Free energy of the Ising antiferromagnet in a field on the stacked dice lattice

The infinite stacked dice lattice has sites A, B and C in each cell (x,y,z). The bonds are A–A(0,0,1), A–B, A–B(−1,0,0), A–B(0,−1,0), B–B(0,0,1), B–C, B–C(−1,0,0), B–C(0,−1,0), C–C(0,0,1) and their translates, where a bare letter means cell 0. Each site has a spin + or −, and δᵢⱼ is 1 for equal spins and 0 otherwise, while uᵢ is 1 for + and 0 for −. The Boltzmann weight has a factor (5/6)^δᵢⱼ for each bond and (4/3)^uᵢ for each site. Up to a shift of the energy's zero, that is H = −ΣJσᵢσⱼ − hΣσᵢ with βJ = −0.091 and βh = 0.144. Z sums these weights on a box of N sites with free boundaries. Bound p = lim (ln Z)/N, which is −βf per site.

Bounds are rounded outwards (lower ones down, upper ones up). Gaps and percentages come from the printed numbers.

Give the states +, − independent probabilities (5/9, 4/9) on A and C; (6/11, 5/11) on B. By Gibbs–Bogoliubov, p is at least any state's entropy plus its mean log weight, here 0.6876 + 1.5156 ln(5/6) + 0.5522 ln(4/3), so p ≥ 0.5701.

Order the sites by z, then y, then x, then letter, and write the weight as a product of one factor W per site, which depends on that site and on a few earlier ones, its shield. Summing over the last site turns its W into a number R(shield), and so on backwards, so each site multiplies Z by between min R and max R. Moving a positive factor from some sites in one W to their translates in another leaves p unchanged, and can make R more even. Each site is numbered 0, and its shield 1, 2, … is the first k of its list, but always includes those before the semicolon, with which it interacts.
A: B(−1,0,0), B(0,−1,0), A(0,0,−1); C(−1,0,0), C(0,−1,0), B(0,0,−1), B(1,−1,0), C(0,0,−1), A(0,1,−1), A(1,0,−1), C(1,−1,0), B(0,1,−1)
B: A, C(−1,0,0), C(0,−1,0), B(0,0,−1); B(1,−1,0), C(0,0,−1), A(0,1,−1), A(1,0,−1), C(1,−1,0), B(0,1,−1), B(1,0,−1), B(−1,1,−1)
C: B, C(0,0,−1); C(1,−1,0), B(0,1,−1), B(1,0,−1), A(1,1,−1), B(1,−1,0), B(2,−1,0), C(0,1,−1), C(1,0,−1), A(0,2,−1), C(−1,1,−1)

With nothing moved, only the sites that interact with site 0 matter.
A: W = (5/6)^(δ₀₁ + δ₀₂ + δ₀₃) · (4/3)^u₀, so R(+++) = 125/162 + 1 = 287/162, R(++−) = R(+−+) = R(−++) = 25/27 + 5/6 = 95/54, R(+−−) = R(−+−) = R(−−+) = 10/9 + 25/36 = 65/36, R(−−−) = 4/3 + 125/216 = 413/216.
B: W = (5/6)^(δ₀₁ + δ₀₂ + δ₀₃ + δ₀₄) · (4/3)^u₀, so R(++++) = 0.643 + 1 = 1.643, R(+++−) = R(++−+) = R(+−++) = R(−+++) = 0.772 + 0.833 = 1.605, R(+−−−) = R(−+−−) = R(−−+−) = R(−−−+) = 1.111 + 0.579 = 1.690, R(−−−−) = 1.3333 + 0.4823 ≈ 1.816, and otherwise R = 1.620.
C: W = (5/6)^(δ₀₁ + δ₀₂) · (4/3)^u₀, so R(++) = 25/27 + 1 = 52/27, R(+−) = R(−+) = 10/9 + 5/6 = 35/18, R(−−) = 4/3 + 25/36 = 73/36.
Hence, rounding outwards, 95/54 × 1.604 × 52/27 ≤ e^(3p) ≤ 413/216 × 1.816 × 73/36, and 0.564 ≤ p ≤ 0.651.

At k = 2, move factors from 3 of A to 0 of A; 1 of A to 0 of B; 2 of A to 0 of B; 1 of C to 0 of B and 2 of C to 0 of C.
A: W = (5/6)^(δ₀₁ + δ₀₂ + δ₀₃) · (4/3)^u₀ · (35/36)^(u₀ − u₁ − u₂ − u₃), so R(+++) = 0.8163 + 1.0882 ≈ 1.905, R(++−) = R(+−+) = R(−++) = 0.952 + 0.882 = 1.834, R(+−−) = R(−+−) = R(−−+) = 1.111 + 0.714 = 1.825, R(−−−) = 1.296 + 0.579 = 1.875.
B: W = (5/6)^(δ₀₁ + δ₀₂ + δ₀₃ + δ₀₄) · (4/3)^u₀ · (35/36)^(3u₀), so R(++++) = 0.591 + 1 = 1.591, R(+++−) = R(++−+) = R(+−++) = R(−+++) = 0.709 + 0.833 = 1.542, R(+−−−) = R(−+−−) = R(−−+−) = R(−−−+) = 1.021 + 0.579 = 1.600, R(−−−−) = 1.2253 + 0.4823 ≈ 1.708, and otherwise R = 1.545.
C: W = (5/6)^(δ₀₁ + δ₀₂) · (4/3)^u₀ · (36/35)^(−u₀ + u₁ + u₂), so R(++) = 0.952 + 1.058 = 2.010, R(+−) = R(−+) = 1.111 + 0.857 = 1.968, R(−−) = 1.2963 + 0.6944 ≈ 1.991.
Hence, rounding outwards, 1.825 × 1.542 × 1.968 ≤ e^(3p) ≤ 1.905 × 1.708 × 2.011, and 0.570 ≤ p ≤ 0.627.

Next, arbitrary moved factors are optimized for each side separately, the lower one by a local search. The upper bound is then the Markov entropy decomposition, which replaces the entropy per site by that of a site given its shield. Gaps are relative to Δ = p − 0.5635, the gain over uniformly random states, which is 0.0193 at the midpoint of the best bounds.
k | shield states | p ≥ | p ≤ | gap/Δ | time
2 | 28 | 0.572 | 0.609 | 192% | 0.2 s
3 | 32 | 0.572 | 0.603 | 161% | 0.2 s
4 | 48 | 0.572 | 0.599 | 140% | 0.2 s
5 | 96 | 0.574 | 0.593 | 98% | 0.3 s
6 | 192 | 0.5787 | 0.5879 | 48% | 0.4 s
8 | 768 | 0.5807 | 0.5852 | 23% | 1 s
10 | 3,072 | 0.5811 | 0.5845 | 18% | 5 s
12 | 12,288 | 0.5819 | 0.5837 | 9.3% | 46 s

Adding B(0,0,−1) for A, C(0,0,−1) for B and A(1,1,−1) for C at k = 6 divides the gap by 2.1, while adding C(−1,0,0) for A and B(0,1,−1) for C at k = 4 removes 13% of it. The Bethe approximation, 0.5825, is not excluded by the bounds. At k = 6, the upper bound is 0.651 with nothing moved, 0.6090 with one-site factors, 0.5881 with pairs and 0.5879 with triples, as with all factors.

The local distribution that attains the k = 12 upper bound has, uncertified, ⟨δᵢⱼ⟩ = 0.451 and ⟨uᵢ⟩ = 0.545, against 0.505 and 0.552 in the product state. With the weight (4/3)^(uᵢ) changed to w^(uᵢ), w = 40/33 gives p ≤ 0.5325 and w = 22/15 gives p ≤ 0.6364. As p is convex in ln w, with slope ⟨uᵢ⟩, chords to p ≥ 0.5819 prove 0.518 ≤ ⟨uᵢ⟩ ≤ 0.572, averaged over sites.